Cutting two tetrahedra that share a corner into fragments: lower bounds in the attractive Hubbard model

The seven sites have one orbital each, and the 12 bonds are 1–2–3–4, 5–6–7, 1–3, 1–4, 1–5, 1–6, 1–7, 2–4 and 5–7. The Hamiltonian is H = −t Σ hᵢⱼ + U Σ nᵢ↑nᵢ↓, where hᵢⱼ = Σσ (c†ᵢσ cⱼσ + h.c.) hops along a bond. Here t = 1 and U = −2, so energies are in units of t.

We bound E₀, the lowest energy of this finite lattice model with nine electrons, using interacting pieces of at most four sites.

Bounds are rounded outwards (lower ones down, upper ones up). Gaps and percentages come from the printed numbers.

From above, the best determinant found gives −13.074 and a Lanczos vector of spin 1/2 over 735 determinants gives E₀ ≤ −13.190, with a hopping energy of −6.05. For a lower bound, put xᵢ = nᵢ − 1 and qᵢ = xᵢ²/2. Since Σxᵢ = 2, the on-site terms equal −2Σqᵢ − 2, and any multiple μ(Σxᵢ − 2) can be subtracted. If H is cut into pieces, E₀ is at least the sum of their lowest eigenvalues, each taken over all electron numbers N and spins S (Anderson's bound).

Start with the connected triples. Each term is shared equally among those of the 17 pieces that contain it. Here μ = 1.8, which leaves a constant of 1.6. Like pieces share a row.

piece | how many | N, S | energy ≥
−0.2(h₁₂ + h₁₃) − 0.5h₂₃ − (2/15)q₁ − (1/3)(q₂ + q₃) − 0.12x₁ − 0.3(x₂ + x₃) | 6 | 4, 0 | −1.3683
−0.2(h₁₂ + h₁₅) − (2/15)q₁ − (1/3)(q₂ + q₅) − 0.12x₁ − 0.3(x₂ + x₅) | 9 | 4, 0 | −1.1873
−0.5(h₂₃ + h₂₄ + h₃₄) − (1/3)(q₂ + q₃ + q₄) − 0.3(x₂ + x₃ + x₄) | 2 | 2, 0 | −1.9863

So E₀ ≥ 1.6 − 6×1.3683 − 9×1.1873 − 2×1.9863 = −21.2681. The pieces' ground states disagree: ⟨h₁₂⟩ is 0.01 in {1, 2, 3} but 1.22 in {1, 2, 7} (the symmetry-averaged trial state has 0.69), and ⟨q₁⟩ is 0.331 in {1, 2, 5} but 0.499 in {1, 6, 7} (the trial state has 0.326). Moving a little of a term to the piece where it contributes the higher energy raises the sum.

The next table tunes the shares, then adds a free-electron piece that spans the whole graph (its minimum is −Σ|one-electron levels|), and then lets overlapping pieces trade terms Sᵢ·Sⱼ, xᵢxⱼ and longer hops that cancel in the sum. Each entry has its own tuned μ.

pieces | how many | sites in each | equal | tuned | free piece | trades | gap/hopping energy | seconds
bonds | 12 | 2 | −25.02 | −24.61 | −15.03 | −15.03 | 30% | 0.1
connected triples | 17 | 3 | −21.27 | −16.51 | −14.73 | −14.73 | 25% | 0.6
triangles | 8 | 3 | −16.91 | −16.51 | −14.73 | −14.73 | 25% | 0.3
connected sets of four | 20 | 4 | −19.10 | −14.19 | −14.12 | −14.12 | 15% | 0.8
fused triangles (joined in pairs where they share a bond) | 2 | 4 | −14.19 | −14.19 | −14.12 | −14.12 | 15% | 0.2

For the connected sets of four, the three steps remove 83%, 1% and 0% of the equal shares' gap.

Here is a whole certificate on the fused triangles, with the shares from the column “free piece” rounded. Here μ = 0.8, which leaves a constant of −0.4. Copies are images under the symmetries of H. A piece's slack is its mean in the symmetry-averaged trial state less its bound.

piece | copies | N, S | energy ≥ | slack
−0.9(h₁₂ + h₁₃ + h₁₄) − (h₂₃ + h₂₄ + h₃₄) − q₁ − 2(q₂ + q₃ + q₄) − 0.5x₁ − 0.8(x₂ + x₃ + x₄) | 2 | 6, 0 | −6.597 | 0.456
−0.1(h₁₂ + h₁₃ + h₁₄ + h₁₅ + h₁₆ + h₁₇) + 0.2x₁ | 1 | free | −0.530 | 0.020

So E₀ ≥ −0.4 − 2×6.597 − 0.530 = −14.124. The slacks of all copies add up to 0.932, which is this certificate's gap up to rounding, and 98% of that lies in the piece on {1, 2, 3, 4} and its image. The best entry in the table of all the cuts gives −14.12 ≤ E₀ ≤ −13.190.